Bounding H² instead of H: seven Pauli strings on four qubits

Each site has a spin ½ with Pauli matrices X, Y, Z, and a string is a product of these. Enclose the lowest eigenvalue E₀ of
  (a) H = 2Y₁ − 2X₃ − 2Z₄ + Z₁Z₂ − 2X₁X₃ − Z₂Z₃ − Z₂X₄
  (b) H = 2Y₁ − X₃ + Z₄ − Z₁Z₂ + 4X₁X₃ + 4Z₂Z₃ − 2Z₂X₄

Bounds are rounded outwards (lower ones down, upper ones up). Percentages come from the rounded numbers as printed.

(a) A sum Σ aP of mutually anticommuting strings squares to Σ a², so it is at least −√(Σ a²). Splitting the terms into such groups,
  2Y₁ + Z₁Z₂ − 2X₁X₃ ≥ −√(4 + 1 + 4) = −3
  −2X₃ − Z₂Z₃ ≥ −√(4 + 1) = −√5
  −Z₂X₄ − 2Z₄ ≥ −√(1 + 4) = −√5
and E₀ ≥ −3 − 2√5 ≥ −7.4722.

In H², only commuting pairs leave cross terms:
  2(2Y₁)(−2X₃) = −8Y₁X₃
  2(2Y₁)(−2Z₄) = −8Y₁Z₄
  2(2Y₁)(−Z₂Z₃) = −4Y₁Z₂Z₃
  2(2Y₁)(−Z₂X₄) = −4Y₁Z₂X₄
  2(−2X₃)(−2Z₄) = 8X₃Z₄
  2(−2X₃)(Z₁Z₂) = −4Z₁Z₂X₃
  2(−2X₃)(−2X₁X₃) = 8X₁
  2(−2X₃)(−Z₂X₄) = 4Z₂X₃X₄
  2(−2Z₄)(Z₁Z₂) = −4Z₁Z₂Z₄
  2(−2Z₄)(−2X₁X₃) = 8X₁X₃Z₄
  2(−2Z₄)(−Z₂Z₃) = 4Z₂Z₃Z₄
  2(Z₁Z₂)(−Z₂Z₃) = −2Z₁Z₃
  2(Z₁Z₂)(−Z₂X₄) = −2Z₁X₄
  2(−2X₁X₃)(−Z₂X₄) = 4X₁Z₂X₃X₄
  2(−Z₂Z₃)(−Z₂X₄) = 2Z₃X₄
So H² = 19 − 8Y₁X₃ − 8Y₁Z₄ − 4Y₁Z₂Z₃ − 4Y₁Z₂X₄ + 8X₃Z₄ − 4Z₁Z₂X₃ + 8X₁ + 4Z₂X₃X₄ − 4Z₁Z₂Z₄ + 8X₁X₃Z₄ + 4Z₂Z₃Z₄ − 2Z₁Z₃ − 2Z₁X₄ + 4X₁Z₂X₃X₄ + 2Z₃X₄.

Grouping again,
  8X₁ − 8Y₁X₃ − 4Y₁Z₂Z₃ − 2Z₁X₄ − 4Z₁Z₂Z₄ ≤ √(64 + 64 + 16 + 4 + 16) = 2√41
  −4Z₁Z₂X₃ + 4X₁Z₂X₃X₄ + 2Z₃X₄ ≤ √(16 + 16 + 4) = 6
  −4Y₁Z₂X₄ + 8X₃Z₄ + 4Z₂Z₃Z₄ ≤ √(16 + 64 + 16) = 4√6
  4Z₂X₃X₄ − 8Y₁Z₄ + 8X₁X₃Z₄ ≤ √(16 + 64 + 64) = 12
  −2Z₁Z₃ ≤ 2
Thus H² ≤ 39 + 4√6 + 2√41 and E₀ ≥ −7.8489. Here squaring loses, and the first bound stands.

For an upper bound, take these blocks side by side (unnormalized, with Z = 1 on ↑):
  (2 + 3i)|↑↑⟩ + (2 + 2i)|↑↓⟩ + 6|↓↑⟩ + 4|↓↓⟩ on sites 1 and 3, with ⟨Y₁⟩ = −52/73, ⟨Z₁⟩ = −31/73, ⟨X₃⟩ = 68/73, ⟨Z₃⟩ = 25/73, ⟨X₁X₃⟩ = 40/73
  4|↑↑⟩ + |↑↓⟩ on sites 2 and 4, with ⟨Z₂⟩ = 1, ⟨Z₄⟩ = 15/17, ⟨Z₂X₄⟩ = 8/17
A term's mean is the product of its parts' means in the blocks. This gives ⟨H⟩ = 2·(−52/73) − 2·(68/73) − 2·(15/17) − 31/73 − 2·(40/73) − 25/73 − 8/17 = −9166/1241 ≤ −7.3859.

Hence −7.4722 ≤ E₀ ≤ −7.3859, a gap of 1.2% of the trial energy's depth below the spectrum's mean (at 0). Numerically (uncertified) E₀ ≈ −7.4135, so the lower bound has 68% of the slack.

(b) Grouping the terms,
  2Y₁ − Z₁Z₂ ≥ −√(4 + 1) = −√5
  4X₁X₃ + 4Z₂Z₃ ≥ −√(16 + 16) = −4√2
  −2Z₂X₄ + Z₄ ≥ −√(4 + 1) = −√5
  −X₃ ≥ −1
and E₀ ≥ −1 − 4√2 − 2√5 ≥ −11.1290.

The cross terms are
  2(2Y₁)(−X₃) = −4Y₁X₃
  2(2Y₁)(Z₄) = 4Y₁Z₄
  2(2Y₁)(4Z₂Z₃) = 16Y₁Z₂Z₃
  2(2Y₁)(−2Z₂X₄) = −8Y₁Z₂X₄
  2(−X₃)(Z₄) = −2X₃Z₄
  2(−X₃)(−Z₁Z₂) = 2Z₁Z₂X₃
  2(−X₃)(4X₁X₃) = −8X₁
  2(−X₃)(−2Z₂X₄) = 4Z₂X₃X₄
  2(Z₄)(−Z₁Z₂) = −2Z₁Z₂Z₄
  2(Z₄)(4X₁X₃) = 8X₁X₃Z₄
  2(Z₄)(4Z₂Z₃) = 8Z₂Z₃Z₄
  2(−Z₁Z₂)(4Z₂Z₃) = −8Z₁Z₃
  2(−Z₁Z₂)(−2Z₂X₄) = 4Z₁X₄
  2(4X₁X₃)(−2Z₂X₄) = −16X₁Z₂X₃X₄
  2(4Z₂Z₃)(−2Z₂X₄) = −16Z₃X₄
So H² = 43 − 4Y₁X₃ + 4Y₁Z₄ + 16Y₁Z₂Z₃ − 8Y₁Z₂X₄ − 2X₃Z₄ + 2Z₁Z₂X₃ − 8X₁ + 4Z₂X₃X₄ − 2Z₁Z₂Z₄ + 8X₁X₃Z₄ + 8Z₂Z₃Z₄ − 8Z₁Z₃ + 4Z₁X₄ − 16X₁Z₂X₃X₄ − 16Z₃X₄.

Grouping again,
  −8X₁ − 8Z₁Z₃ + 16Y₁Z₂Z₃ ≤ √(64 + 64 + 256) = 8√6
  −4Y₁X₃ + 2Z₁Z₂X₃ − 16X₁Z₂X₃X₄ − 16Z₃X₄ ≤ √(16 + 4 + 256 + 256) = 2√133
  4Z₁X₄ − 8Y₁Z₂X₄ − 2X₃Z₄ + 8Z₂Z₃Z₄ ≤ √(16 + 64 + 4 + 64) = 2√37
  4Z₂X₃X₄ + 4Y₁Z₄ − 2Z₁Z₂Z₄ + 8X₁X₃Z₄ ≤ √(16 + 16 + 4 + 64) = 10
Thus H² ≤ 53 + 8√6 + 2√37 + 2√133 and E₀ ≥ −10.384.

For an upper bound, take these blocks side by side:
  (1 + i)|↑↑↑⟩ + 6|↑↑↓⟩ − 2|↓↑↑⟩ + (−1 − 4i)|↓↑↓⟩ on sites 1, 2 and 3, with ⟨Y₁⟩ = −44/59, ⟨Z₂⟩ = 1, ⟨X₃⟩ = 16/59, ⟨X₁X₃⟩ = −34/59, ⟨Z₁Z₂⟩ = 17/59, ⟨Z₂Z₃⟩ = −47/59
  2|↑⟩ + 3|↓⟩ on site 4, with ⟨X₄⟩ = 12/13, ⟨Z₄⟩ = −5/13
This gives ⟨H⟩ = 2·(−44/59) − 16/59 − 5/13 − 17/59 + 4·(−34/59) + 4·(−47/59) − 2·(12/13) = −7496/767 ≤ −9.7731.

Hence −10.384 ≤ E₀ ≤ −9.7731, a gap of 6.3% of the trial energy's depth below the spectrum's mean (at 0). Numerically E₀ ≈ −9.8584, so the lower bound has 86% of the slack.